LiH³⁺ at a bond length of 4, 5fπ state: a lower bound for an excited state, by cutting at its nodes

An electron moves around two fixed nuclei on the z axis: A, of charge 3, at z = −2, and B, of charge 1, at z = 2. Its distances are a from A and b from B. In atomic units, without the constant Coulomb energy between A and B,
  H = −∇²/2 + V, with V = −3/a − 1/b.
Use the prolate spheroidal coordinates λ = (a + b)/4 and μ = (a − b)/4, and let p = λ² − μ², so that λ ≥ 1, −1 ≤ μ ≤ 1 and V = μ/p − 2λ/p. The eigenfunctions with angular momentum 1 about the axis can be taken to be (x + iy) times a function of λ times a function of μ. E is the energy of the one with one node in λ and two nodes in μ, named here by its united-atom limit. Numerically, E ≈ −0.334805 (computed). The task is to prove E ≥ −0.336 without a basis set.

With the factor x + iy taken out, 8p(H + 0.336) acts as the sum of
  L = −(λ² − 1)∂²/∂λ² − 4λ∂/∂λ + 2.688λ² − 16λ and
  M = −(1 − μ²)∂²/∂μ² + 4μ∂/∂μ + 8μ − 2.688μ².
Let F be L's eigenvalue with one node, and G be M's with two nodes. If −0.336 is replaced by a higher energy, F + G falls, because p > 0, and it vanishes at E. So the claim is that F + G ≥ 0. Numerically F ≈ −9.2233 and G ≈ 9.2899, so the two lower bounds can afford to lose 0.0666 between them.

To bound an eigenvalue with n nodes, cut the range at any n points. Vanishing there is n conditions, so by the min–max principle the eigenvalue is at least the lowest of the pieces' own lowest eigenvalues, for functions that vanish at the cuts. Nothing is lost if the cuts are at the true nodes. By Barta's inequality, a piece's lowest eigenvalue is at least the infimum of w = Lφ/φ, or Mφ/φ, for any smooth φ that is positive inside it. Take φ to be exp(−S) times a factor that vanishes at the cuts, with separate coefficients in S on each piece. Each round works on one variable, and first tries moving its cuts, if any are free to move. If there are none, or that wins back too little of the loss, it adds a term instead. The terms to try are drawn at random from a short list, with some constants sized from the computed mean of λ on its outermost piece. They are judged by the total over the pieces, since moving the cuts can share out a gain. Optimized values are only computed. The losses come from the printed numbers, as does the final percentage, which is rounded up.

A hydrogen-like 5f orbital with this energy has its radial node at r ≈ 4.88. At that distance from the axis in the midplane, λ = √(1 + 0.25r²), so first cut at λ = 2.6.
On 1 ≤ λ ≤ 2.6, with φ = (2.6 − λ) exp(−αλ),
  w = −α²(λ² − 1) + (4α − 16)λ + 2.688λ² − 2α(λ² − 1)/(2.6 − λ) + 4λ/(2.6 − λ).
The best choice is α ≈ 0.612, for which inf w ≈ −11.00.
On λ ≥ 2.6, with φ = (λ − 2.6) exp(−αλ),
  w = −α²(λ² − 1) + (4α − 16)λ + 2.688λ² + 2α(λ² − 1)/(λ − 2.6) − 4λ/(λ − 2.6).
The best choice is α ≈ 1.19, for which inf w ≈ −9.14.

First cut μ at the nodes of the united atom's spherical harmonic, μ = −0.45 and 0.45. With only μ in S, some piece has no bound (computed), so include μ² too.
On −1 ≤ μ ≤ −0.45, with φ = (−0.45 − μ) exp(−αμ − βμ²),
  w = 2β(1 − μ²) + (8 − 4α)μ − (8β + 2.688)μ² − 2α(1 − μ²)/(−0.45 − μ) − 4μ/(−0.45 − μ) − 4βμ(1 − μ²)/(−0.45 − μ) − (1 − μ²)(α + 2βμ)².
The best choice is α ≈ 0.975 and β ≈ −0.170, for which inf w ≈ 1.8.
On −0.45 ≤ μ ≤ 0.45, with φ = (0.45 + μ)(0.45 − μ) exp(−αμ − βμ²),
  w = 2β(1 − μ²) + (8 − 4α)μ − (8β + 2.688)μ² − (10μ² − 2)/((0.45 + μ)(0.45 − μ)) − 4αμ(1 − μ²)/((0.45 + μ)(0.45 − μ)) − 8βμ²(1 − μ²)/((0.45 + μ)(0.45 − μ)) − (1 − μ²)(α + 2βμ)².
The best choice is α ≈ 0.233 and β ≈ −0.279, for which inf w ≈ 9.1.
On 0.45 ≤ μ ≤ 1, with φ = (μ − 0.45) exp(−αμ − βμ²),
  w = 2β(1 − μ²) + (8 − 4α)μ − (8β + 2.688)μ² + 2α(1 − μ²)/(μ − 0.45) + 4μ/(μ − 0.45) + 4βμ(1 − μ²)/(μ − 0.45) − (1 − μ²)(α + 2βμ)².
The best choice is α ≈ −1.25 and β ≈ 0.366, for which inf w ≈ 14.6.

Round 1. The bounds lose 1.8 on F and 7.5 on G, so work on G. The lowest piece is −1 ≤ μ ≤ −0.45. A piece's level rises as it shrinks, so adjust the cuts numerically, towards equal bounds. Rounded, the new cuts are at μ = −0.662 and 0.14, and inf w on the pieces is 9.239, 9.208 and 9.208.

Round 2. The bounds lose 1.8 on F and 0.082 on G, so work on F. The lowest piece is 1 ≤ λ ≤ 2.6. A piece's level rises as it shrinks, so adjust the cut numerically, towards equal bounds. Rounded, the new cut is at λ = 2.48, and inf w on the pieces is −10.26 and −10.24.

Round 3. The bounds lose 1.0 on F and 0.082 on G, so work on F. An attempt to move the cut gains little. The piece whose bound is furthest below its own computed level is λ ≥ 2.48, where the best S is about 1.2λ, for which w is 9.3, −8.6, −10.0, 5.2 and 95.5 at λ = 2.6, 3.2, 4.3, 7.2 and 12.8. Try another term in S:
  term | inf w on each piece
  ln(1 + λ) | −9.56, −8.95
  1/(5 + λ) | −9.63, −8.97
  λ³ | −9.83, −10.24
  ln(5 + λ) | −9.66, −9.53
  1/λ | −9.71, −9.13
On the unbounded piece, λ² or λ³ would send w to −∞, so neither is ever used there, and the last entry in such a row is just the old bound.
Keep ln(1 + λ), which has the highest total, so that S = αλ + β ln(1 + λ).

Round 4. The bounds lose 0.34 on F and 0.082 on G, so work on F. The lowest piece is 1 ≤ λ ≤ 2.48. A piece's level rises as it shrinks, so adjust the cut numerically, towards equal bounds. Rounded, the new cut is at λ = 2.44, and inf w on the pieces is −9.315 and −9.327.

Round 5. The bounds lose 0.10 on F and 0.082 on G, so work on F. An attempt to move the cut gains little. The piece whose bound is furthest below its own computed level is λ ≥ 2.44, where the best S is about 1.6395λ − 2.12 ln(1 + λ), for which w is −3.32, −9.11, −9.27, −8.04 and −4.26 at λ = 2.5, 3.1, 4.3, 7.1 and 12.8. Try another term in S:
  term | inf w on each piece
  ln(5 + λ) | −9.266, −9.164
  1/(5 + λ) | −9.265, −9.310
  λ³ | −9.270, −9.327
  ln(λ) | −9.265, −9.159
  1/λ | −9.270, −9.175
Keep ln(λ), which has the highest total, so that S = αλ + β ln(1 + λ) + γ ln(λ).

Round 6. The bounds lose 0.042 on F and 0.082 on G, so work on G. An attempt to move the cuts gains little. The piece whose bound is furthest below its own computed level is 0.14 ≤ μ ≤ 1, where the best S is about −0.0412μ + 0.115μ², for which w is 19.585, 9.488, 9.216, 9.296 and 9.268 at μ = 0.18, 0.37, 0.57, 0.76 and 0.93. Try another term in S:
  term | inf w on each piece
  ln(1 + μ²) | 9.273, 9.219, 9.318
  ln(2 + μ) | 9.269, 9.220, 9.317
  1/(2 − μ) | 9.272, 9.226, 9.292
Keep ln(1 + μ²), which has the highest total, so that S = αμ + βμ² + γ ln(1 + μ²).

Round 7. The bounds lose 0.042 on F and 0.071 on G, so work on G. The lowest piece is −0.662 ≤ μ ≤ 0.14. A piece's level rises as it shrinks, so adjust the cuts numerically, towards equal bounds. Rounded, the new cuts are at μ = −0.6622 and 0.1373, and inf w on the pieces is 9.2848, 9.2855 and 9.2847.

The bounds are now about −9.2650 and 9.2847, whose sum is safely positive. So it is enough to prove F ≥ −9.275 and G ≥ 9.275. On each piece, try subsets of the terms, and keep the fewest that leave room for rounding. Round their coefficients one at a time, optimizing the rest again. With these rounded coefficients, each piece's inequality is one for a polynomial on an interval, and is proved by Bernstein subdivision:
  1 ≤ λ ≤ 2.44: φ = (2.44 − λ) exp(−S) with S = 1.667λ − 1.5 ln(1 + λ) − 0.6 ln(λ) gives w ≥ −9.275
  λ ≥ 2.44: φ = (λ − 2.44) exp(−S) with S = 1.58λ − 1.45 ln(λ) gives w ≥ −9.275
  −1 ≤ μ ≤ −0.6622: φ = (−0.6622 − μ) exp(−S) with S = 3.973μ + 0.32μ² + 1.3 ln(1 + μ²) gives w ≥ 9.275
  −0.6622 ≤ μ ≤ 0.1373: φ = (0.1373 − μ)(0.6622 + μ) exp(−S) with S = 0.996μ − 0.064μ² − 0.03 ln(1 + μ²) gives w ≥ 9.275
  0.1373 ≤ μ ≤ 1: φ = (μ − 0.1373) exp(−S) with S = −0.333μ + 0.05μ² + 0.4 ln(1 + μ²) gives w ≥ 9.275
Hence F + G ≥ 0, and E ≥ −0.336, which is within 0.36% of the computed E.